Two protons and two neutrons in the 0d5/2 shell with a delta force: bounds on the lowest I = 4, T = 0 level

Two protons and two neutrons occupy one j = 5/2 orbit, a finite basis of 12 states, as in the simplest model of ²⁰Ne on a ¹⁶O core. In MeV,
H = −2 n₀ − 1.63 n₁ − 0.46 n₂ − 0.91 n₃ − 0.19 n₄ − 1.43 n₅,
where n_J counts the pairs of angular momentum J = 0, …, 5 (isospin 1 for even J, 0 for odd). The pair energies are those of an attractive contact force whose spin-triplet strength is 1.5 times its singlet strength, scaled and rounded. Bound E, the lowest of the three levels with total spin I = 4 and isospin T = 0.

Bounds are rounded outwards (lower ones down, upper ones up), and the certificate's collected terms down. Gaps and percentages come from the printed numbers.

⟨H⟩ depends only on the mean n_J ≥ 0, so minimizing it under any conditions that every state obeys bounds E from below. There are 4·3/2 = 6 pairs, so E ≥ 6·(−2) = −12. Written as a sum over pairs, T² fixes Y = n₀ + n₂ + n₄ at T(T + 1)/2 + 3·4·2/8 = 3. Likewise I² fixes X = 2 n₁ + 6 n₂ + 12 n₃ + 20 n₄ + 30 n₅ at I(I + 1) + 4·2·j(j + 1) = 20 + 70 = 90. These sum rules give −10.29, at n₀ = 3 and n₅ = 3.

The square of the rank-k multipole operator (k = 2, …, 5) can't be negative. Recoupled into pairs, it is G_k = 4 + 2 Σ R_k(J) n_J ≥ 0, with R_k(J) = −6(−1)^J{5/2 5/2 J; 5/2 5/2 k} (a 6j symbol). The isovector one (k ≥ 1) is G′_k = 12 + 2 (Σ_(J even) − 3 Σ_(J odd)) R_k(J) n_J ≥ 0. The SO(5) quasi-spin Casimir gives n₀ = [(4 − v)(14 − v)/4 + t(t + 1)]/6 at seniority v and reduced isospin t. State counting allows (v, t) = (2, 1) and (4, 0), with n₀ = 4/3 and 0, so n₀ ≤ 4/3.

Of these 10 inequalities the minimum violates four. Each step imposes the violated one that raises the bound most.
1. Imposing n₀ ≤ 4/3 gives E ≥ −7.80, at n₀ = 4/3, n₁ = 5/14, n₂ = 5/3 and n₅ = 37/14. In its place, G′₁ (which was −6.9) would give −9.04, G₅ (which was −2.0) would give −9.18 and G₃ (which was −1.3) would give −9.57.
2. G′₁ = 12 − (70 n₀ − 186 n₁ + 46 n₂ − 66 n₃ − 10 n₄ + 150 n₅)/35 is −16/7 there. Imposing G′₁ ≥ 0 gives E ≥ −7.74, at n₀ = 4/3, n₁ = 15/28, n₂ = 55/42, n₄ = 5/14 and n₅ = 69/28.
Now all 10 hold. For a certificate, subtract the conditions with rounded multipliers, collect terms, and give all 6 pairs the lowest coefficient:
H ≥ H − 1.424 (4/3 − n₀) − 0.02656 G′₁ − 1.281 (Y − 3) − 0.01625 (X − 90)
≥ 3.088 − 1.804 n₀ − 1.804 n₁ − 1.804 n₂ − 1.156 n₃ − 1.804 n₄ − 1.804 n₅
≥ 3.088 − 6·1.804 ≥ −7.74.
Leaving out one group at a time, the linear program falls to −8.67 without seniority and to −7.80 without the G′_k, and can spare the even-rank G_k or the odd-rank G_k.

Trial states in this sector bound E from above. One of greatest G₂, with n_J ≈ 0.87, 0.57, 1.23, 0.53, 0.90, 1.90, gives E ≤ −6.60. The best I = 4, T = 0 vector in 14 determinants (5 ms), with n_J ≈ 1.24, 0.49, 0.43, 0.86, 1.33, 1.65, gives E ≤ −6.86. The best vector's excess of 0.88 MeV over −7.74 comes from the certificate's terms (multiplier times value in the unrounded state), led by 0.648·0.862 for n₃ (63%), 0.02656·6.49 for G′₁ (20%) and 1.424·0.0979 for (4/3 − n₀) (16%). The other 1% is rounding.

For O of the form a†a†a† (T1) or a†a†a (T2), the three-body terms of O†O + OO† ≥ 0 cancel, which leaves 25 matrix conditions on the n_J, of size ≤ 6. Step 2 violates four, above all T2 at rank 3/2 and isospin 3/2. That one implies 18 n₀ + 171 n₁ + 27 n₂ + 126 n₃ + 77 n₄ − 111 n₅ ≥ 0, where step 2 has −95, and this cut alone gives −7.65. With all 25, a minimum (uncertified) has n_J ≈ 1.33, 0.72, 0.81, 0.10, 0.86, 2.18.
conditions | E ≥ | gap | time
sum rules | −10.29 | 191% | <1 ms
linear program | −7.74 | 49% | <1 ms
+ T1 | −7.74 | 49% | 10 ms
+ T2 | −7.59 | 41% | 30 ms
Gaps to the upper bound are shares of the 1.80 MeV of binding below −5.06, the mean energy of all T = 0 states. So −7.59 ≤ E ≤ −6.86 MeV, with the lower bound from the T2 row, whose own certificate isn't printed.

Nearby spins have these numbers of levels, two lower bounds and upper bound.
I | levels | linear program | + T1, T2 | E ≤
0 | 2 | −9.36 | −8.98 | −8.94
2 | 3 | −7.90 | −7.87 | −7.61
3 | 1 | −5.86 | −5.61 | −4.62
4 | 3 | −7.74 | −7.59 | −6.86
5 | 1 | −5.68 | −5.41 | −4.62
6 | 2 | −5.48 | −5.21 | −5.06
8 | 1 | −4.99 | −4.63 | −4.62
The lowest T = 0 level lies at or below −8.94. Run on all 7 possible spins, the linear program proves that it has I = 0, the least bound among the rest being −7.90 at I = 2.